A lower bound worked in full for HPNO, (3e, 3o)

The model geometry is planar Cs, with these bond lengths in Å: N–O 1.19; P–N 1.65; P–H 1.43. Angles: O–N–P 140°, H–P–N 92°. Dihedral: O–N–P–H 180°. H is the Coulomb Hamiltonian of 3 electrons in the 3 natural orbitals of a ²A′ CASSCF/cc-pVDZ solution, with 14 inner orbitals (11 a′, 3 a″) kept full.

Orbitals (Cs labels; main atomic weights):
1 (a′): σ(P–N); N 2s 44%, N 2p 26%
2 (a′): in-plane π*(N–O); O 2p 56%, N 2p 33%
3 (a″): π*(N–O, P–N); N 2p 40%, P 3p 26%, non-valence 23%

With E_pq = Σ_σ a†_pσ a_qσ, and leaving out the constant energy of the nuclei and inner orbitals, H = Σ h_pq E_pq + ½ Σ (pq|rs)(E_pq E_rs − δ_qr E_ps). The integrals below, rounded to whole millihartrees (mEh), define this finite model, whose lower bounds say nothing about the continuum. Those not related to them by permutation symmetry are zero.
h₁₁ = −1895, h₂₂ = −1311, h₃₃ = −954, h₁₂ = 96
(11|11) = 614, (22|22) = 552, (33|33) = 585, (11|22) = 491, (11|33) = 568, (22|33) = 443
(12|12) = 122, (13|13) = 85, (23|23) = 28
(11|12) = −114, (12|22) = 16, (12|33) = −109, (13|23) = −42

Enclose its lowest doublet energy E by a trial state and a certificate short enough to check.

Energy bounds are rounded outwards (lower ones down, upper ones up), and floors on eigenvalues and the certificate's constant are rounded down. Gaps come from the printed energies.

The determinant Φ with occupations |210⟩ has E₀ = 2h₁₁ + h₂₂ + (11|11) + 2(11|22) − (12|12) = −3627. These orthogonal functions have its spin:
E₃₁²Φ/2, with coupling to Φ (13|13) = 85, lies −2h₁₁ + 2h₃₃ − (11|11) + (33|33) − 2(11|22) + 2(22|33) + (12|12) − (23|23) = 1851 above it
E₃₁E₃₂Φ, with coupling to Φ (13|23) = −42, lies −h₁₁ − h₂₂ + 2h₃₃ − (11|11) + (33|33) − 2(11|22) + 2(11|33) + (12|12) − (13|13) = 1460 above it
On Φ and these, H − E₀ has the lower triangle [0; 85, 1851; −42, 80, 1460]. The coefficients 1, −0.05, 0.03 give E ≤ −3627 − 5.3185/1.0034 ≤ −3632.30. Full CI, which is numerically exact, gives E ≤ −3632.319, so the correlation energy E₀ − E is 5.319 mEh.

On 3 electrons, H is a sum over pairs of K = (h + h′)/2 + v, where h and h′ act on the pair's two electrons and v is their repulsion. A doublet has on average 1.5 singlet and 1.5 triplet pairs. Each costs at least K's lowest eigenvalue for its spin (the D condition). The normalized pair 11 has 2×(−1895)/2 + 614 = −1281.0, and 12 has (−1895 − 1311)/2 + 491 ± 122. Here are K's blocks, as rounded lower triangles, each with a floor on its eigenvalues that was proved by exact elimination.
Singlet 11, 12, 22, 33: [−1281.0; −93.3, −990.0; 122.0, 90.5, −759.0; 85.0, −59.4, 28.0, −369.0] ≥ −1346.6
Singlet 13, 23: [−771.5; −103.0, −661.5] ≥ −833.3
Triplet 12: −1234.0
Triplet 13, 23: [−941.5; −19.0, −717.5] ≥ −943.2
So E ≥ −1.5×1346.6 − 1.5×1234.0 = −3870.9, a gap of 4485% of the correlation energy.

Holes give the Q condition. The full shell has the Fock elements F₁₁ = −1895 + 614 + 2×491 − 122 + 2×568 − 85 = 630, F₂₂ = −1311 + 552 + 2×491 − 122 + 2×443 − 28 = 959, F₃₃ = −954 + 585 + 2×568 − 85 + 2×443 − 28 = 1540 and F₁₂ = −178, and the energy tr(h + F) = −1031. Its 3 holes have −F for h and the same repulsion, and form 1.5 singlet and 1.5 triplet pairs.
Singlet 11, 12, 22, 33: [−16.0; −35.4, −181.5; 122.0, 148.5, −407.0; 85.0, −59.4, 28.0, −955.0] ≥ −968.2
Singlet 13, 23: [−432.0; −62.0, −778.5] ≥ −789.3
Triplet 12: −425.5
Triplet 13, 23: [−602.0; 22.0, −834.5] ≥ −836.6
So E ≥ −1031 − 1.5×968.2 − 1.5×836.6 = −3738.2, a gap of 1991%.

Subtracting squares first does better. Let γ_pq = ⟨E_pq⟩ and Γ_pq,rs = Σ_στ ⟨a†_pσ a†_qτ a_sτ a_rσ⟩ = Γ_qp,sr = Γ_rs,pq in a real state, so that ⟨H⟩ = Σ h_pq γ_pq + ½ Σ (pr|qs) Γ_pq,rs. ‖B‖² is ⟨B†B⟩ summed over any spin components, P†_pq = a†_p↑a†_q↓ + a†_q↑a†_p↓ (one term if p = q), T†_pq creates a normalized triplet pair, and σ_pq = a†_p σ a_q with Pauli's matrices.
s₁ = ‖P†₁₁ − 0.73P†₁₂ + 0.07P†₃₃‖² = 2.0707 − 1.5329γ₁₁ − 0.5329γ₂₂ − 0.0049γ₃₃ + 1.46γ₁₂ + 0.5Γ₁₁,₁₁ + 0.5329Γ₁₂,₁₂ + 0.5329Γ₁₂,₂₁ + 0.00245Γ₃₃,₃₃ − 1.46Γ₁₁,₁₂ + 0.07Γ₁₁,₃₃ − 0.1022Γ₁₂,₃₃
s₂ = ‖T†₁₃‖² = 3 − 1.5γ₁₁ − 1.5γ₃₃ + 0.5Γ₁₃,₁₃ − 0.5Γ₁₃,₃₁
s₃ = ‖P†₂₂ + 0.74P†₁₁ + 0.51P†₁₂‖² = 2.0678 − 0.8077γ₁₁ − 1.2601γ₂₂ − 1.7748γ₁₂ + 0.2738Γ₁₁,₁₁ + 0.2601Γ₁₂,₁₂ + 0.2601Γ₁₂,₂₁ + 0.5Γ₂₂,₂₂ + 0.7548Γ₁₁,₁₂ + 0.74Γ₁₁,₂₂ + 1.02Γ₁₂,₂₂
s₄ = ‖σ₁₃ − 0.05σ₃₁ + 0.03σ₃₂‖² = 0.0075γ₁₁ + 0.0027γ₂₂ + 3γ₃₃ − 0.009γ₁₂ − 2.005Γ₁₃,₁₃ − 1.0025Γ₁₃,₃₁ − 0.0018Γ₂₃,₂₃ − 0.0009Γ₂₃,₃₂ + 0.3Γ₁₁,₃₃ − 0.18Γ₁₂,₃₃ + 0.006Γ₁₃,₂₃ + 0.003Γ₁₃,₃₂
s₅ = ‖P†₁₃‖² = 2 − γ₁₁ − γ₃₃ + Γ₁₃,₁₃ + Γ₁₃,₃₁
s₆ = ‖σ₃₃‖² = 3γ₃₃ − 3Γ₃₃,₃₃

In ⟨H⟩ − 147s₁ − 180.8s₂ − 163s₃ − 110.2s₄ − 228.9s₅ − 110.3s₆, these coefficients change:
constant: −2.0707×147 − 3×180.8 − 2.0678×163 − 2×228.9 ≥ −1641.65
γ₁₁: −1895 + 1.5329×147 + 1.5×180.8 + 0.8077×163 − 0.0075×110.2 + 228.9 ≈ −1038.74
γ₂₂: −1311 + 0.5329×147 + 1.2601×163 − 0.0027×110.2 ≈ −1027.56
γ₃₃: −954 + 0.0049×147 + 1.5×180.8 − 3×110.2 + 228.9 − 3×110.3 ≈ −1114.68
γ₁₂: 192 − 1.46×147 + 1.7748×163 + 0.009×110.2 ≈ 267.66
Γ₁₁,₁₁: 307 − 0.5×147 − 0.2738×163 ≈ 188.87
Γ₁₂,₁₂: 491 − 0.5329×147 − 0.2601×163 ≈ 370.27
Γ₁₂,₂₁: 122 − 0.5329×147 − 0.2601×163 ≈ 1.27
Γ₁₃,₁₃: 568 − 0.5×180.8 + 2.005×110.2 − 228.9 ≈ 469.65
Γ₁₃,₃₁: 85 + 0.5×180.8 + 1.0025×110.2 − 228.9 ≈ 56.98
Γ₂₂,₂₂: 276 − 0.5×163 = 194.5
Γ₂₃,₂₃: 443 + 0.0018×110.2 ≈ 443.2
Γ₂₃,₃₂: 28 + 0.0009×110.2 ≈ 28.1
Γ₃₃,₃₃: 292.5 − 0.00245×147 + 3×110.3 ≈ 623.04
Γ₁₁,₁₂: −228 + 1.46×147 − 0.7548×163 ≈ −136.41
Γ₁₁,₂₂: 122 − 0.74×163 = 1.38
Γ₁₁,₃₃: 85 − 0.07×147 − 0.3×110.2 = 41.65
Γ₁₂,₂₂: 32 − 1.02×163 = −134.26
Γ₁₂,₃₃: −84 + 0.1022×147 + 0.18×110.2 ≈ −49.14
Γ₁₃,₂₃: −218 − 0.006×110.2 ≈ −218.66
Γ₁₃,₃₂: −84 − 0.003×110.2 ≈ −84.33
Sharing each, unrounded, among its equal moments gives new integrals, and a new K.
Singlet 11, 12, 22, 33: [−660.99; −1.82, −661.62; 1.38, −0.30, −638.56; 41.65, −34.75, 28.00, 131.40] ≥ −663.18
Singlet 13, 23: [−550.08; −84.58, −599.82] ≥ −663.12
Triplet 12: at least −664.16
Triplet 13, 23: [−664.03; −0.25, −656.02] ≥ −664.04
So E ≥ −1641.65 − 1.5×663.18 − 1.5×664.16 = −3632.66, a gap of 6.4%, and with the short trial state −3632.66 ≤ E ≤ −3632.30.

What each square buys, with the weights optimized afresh each time:
square | E ≥ with those up to it | E ≥ with all but it
s₁ | −3764.8 | −3734.8
s₂ | −3732.4 | −3651.8
s₃ | −3636.6 | −3729.6
s₄ | −3634.6 | −3633.6
s₅ | −3634.1 | −3634.6
s₆ | −3632.6 | −3634.1

A semidefinite program over all squares of aa, a†a† and a†a (DQG) certifies −3632.456 (a gap of 2.6%, in 0.01 s). Adding T1 and T2′, the sums of two squares of cubic operators whose three-electron terms cancel, gives −3632.320 (exact but for rounding).